Two qubits with XX coupling, and two modes with bond and transverse coupling

With Pauli matrices X, Y, Z and untruncated oscillators a and b, in units of a's quantum,
H = 0.5Z₁ + Z₂ + 0.25X₁X₂ + a†a + 0.5b†b + 0.4X₁X₂(a + a†) + 0.5X₁(b + b†).
Bound the ground energy E from below, by sums of squares and by constraints on the ground state's moments.

Bounds are rounded outwards (lower ones down, upper ones up). Gaps and percentages come from the printed numbers, unless stated otherwise.

H is real and commutes with Z₁Z₂(−1)^(b†b). A Ritz state with up to 10 quanta gives E ≤ −1.79366374, which is S ≈ 0.273 below the uncoupled level at −1.521. Dropping the squares A†A with A = 0.4X₁X₂ + a and 0.5A†A with A = X₁ + b leaves −0.66 + 0.5Z₁ + Z₂ + 0.25X₁X₂, so E ≥ −2.1807, a gap of 1.4 S.

Any other squares A†A may be dropped too, if what remains acts on the qubits alone. Letting A combine a, a†, b, b† and qubit operators of the same symmetry gives −1.8426, closing 87% of that gap. Further terms in A, the best pair first, with the runners-up in brackets:
Z₁Z₂b and Z₁Z₂b†: −1.8072, 97% closed (in their place, the pair with Z₁b would reach about −1.8092 and that with Y₁Y₂b −1.8344).

Pruned and rounded, such a certificate is H = R + Σ Qᵢⱼvᵢ†vⱼ, with Q positive semidefinite and given by its lower triangle:
v = (Z₂, X₁X₂, iX₁Y₂, iY₁X₂, Y₁Y₂, a, a†),
Q = [0.026; −0.083, 0.454; 0.092, −0.41, 0.408; 0.033, −0.144, 0.143, 0.052; 0.037, −0.13, 0.145, 0.051, 0.06; 0.026, 0.297, −0.108, −0.038, 0.041, 0.969; −0.026, 0.103, −0.108, −0.038, −0.041, 0, 0.031].
v = (X₁, iY₁Z₂, b, b†, Z₁Z₂b, Z₁Z₂b†),
Q = [0.328; 0.245, 0.328; 0.196, 0.054, 0.225; 0.054, 0.054, 0, 0.025; 0.054, 0.196, −0.023, 0, 0.225; 0.054, 0.054, 0, 0.023, 0, 0.025].
Expanding reproduces H's terms with oscillators, here up to adjoints:
X₁b: 0.196 + 0.054 + 0.196 + 0.054 = 0.5
X₁X₂a: 0.297 + 0.103 = 0.4
a†a: 0.969 + 0.031 = 1
b†b: 0.225 + 0.025 + 0.225 + 0.025 = 0.5
Z₂a: 0.026 − 0.026 = 0
iX₁Y₂a: 0.108 − 0.108 = 0
iY₁X₂a: 0.038 − 0.038 = 0
Y₁Y₂a: 0.041 − 0.041 = 0
iY₁Z₂b: −0.054 + 0.054 − 0.054 + 0.054 = 0
Z₁Z₂b†b: −2·0.023 + 2·0.023 = 0
What remains is R = −1.737 − 0.078(Z₁ − Z₂) + 0.066(X₁X₂ + Y₁Y₂) − 0.102Z₁Z₂, whose lowest eigenvalue gives E ≥ −1.84. This short version closes 88% of the first gap.

Allowing every A that is linear in the oscillators is the same as minimizing ⟨H⟩ over moments of degree 2 with all ⟨A†A⟩ ≥ 0, and gives −1.8051. An eigenstate also has ⟨[H, O]⟩ = 0, which that optimum violates. Of the most violated cases, these four gain most, with shares from unrounded bounds:
[H, X₁b] = −0.5 − 0.5X₁b + iY₁b has the mean 0.040. Imposed alone, it closes 19% of what is left.
[H, X₁Z₂b] = −0.5Z₂ − 0.5iY₂b − 0.5X₁Z₂b + iY₁Z₂b − 0.8i(Y₂ab + Y₂a†b) has the mean −0.042. Imposed alone, it closes 17% of what is left.
[H, iY₁Z₂b] = −0.5Z₁Z₂ + X₁Z₂b − 0.5iY₁Z₂b − Z₁Z₂b² − Z₁Z₂b†b has the mean −0.040. Imposed alone, it closes 1.5% of what is left.
[H, iY₁b] = −0.5Z₁ + X₁b − 0.5iY₁b − 0.5Z₁X₂b − Z₁b² − Z₁b†b − 0.8(Z₁X₂ab + Z₁X₂a†b) has the mean 0.042. Imposed alone, it closes 1.5% of what is left.
A ground state has ⟨O†[H, O]⟩ ≥ 0 as well, since O cannot lower its energy. The cases that limit the fourth moments are
O = a²: ⟨0.8X₁X₂a†²a + 2a†²a²⟩ ≤ 0.
O = ab: ⟨0.5X₁a†b†a + 0.4X₁X₂a†b†b + 1.5a†b†ab⟩ ≤ 0.
O = b²: ⟨X₁b†²b + b†²b²⟩ ≤ 0.

In the table O runs over the products whose commutator fits the degree, and ⟨Oᵢ†[H, Oⱼ]⟩ is a positive matrix.
constraints | moments | lower bound | gap/S | time
degree 2: squares | 65 | −1.8051 | 0.042 | 10 ms
and [H, O] | 65 | −1.7976 | 0.014 | 20 ms
and O†[H, O] | 65 | −1.7976 | 0.014 | 40 ms
degree 4: squares alone | 291 | −1.8051 | 0.042 | 0.2 s
and O†[H, O] for O = a², ab, b² | 291 | −1.79425 | 0.0021 | 0.2 s
and [H, O] | 291 | −1.79389 | 8.3e-4 | 0.2 s
and O†[H, O] | 291 | −1.79366380 | 2.2e-7 | 1 s
Squares of degree 4 alone gain nothing, as their quartic terms cannot cancel. The solver's residuals are bounded with the ground state's ‖aᵏψ‖ ≤ 0.4ᵏ and ‖bᵏψ‖ ≤ 1, which follow from taking those powers for O. Maximizing ⟨H⟩ under the last row's constraints gives E ≤ −1.7936636 with no trial state.

With ⟨H⟩ held below the Ritz bound, the sixth row encloses these moments of the equal mixture of ground states:
moment | first row's optimum (uncertified) | proved
⟨Z₁⟩ | −0.619 | [−0.644, −0.641]
⟨Z₂⟩ | −0.946 | [−0.9467, −0.9464]
⟨X₁X₂⟩ | −0.229 | [−0.2280, −0.2275]
⟨X₁b⟩ | −0.665 | [−0.599, −0.596]
⟨X₁X₂a⟩ | −0.134 | [−0.1329, −0.1326]
⟨a²⟩ | 0.054 | [0.0530, 0.0532]
⟨a†a⟩ | 0.023 | [0.0229, 0.0232]
⟨b†b⟩ | 0.513 | [0.421, 0.425]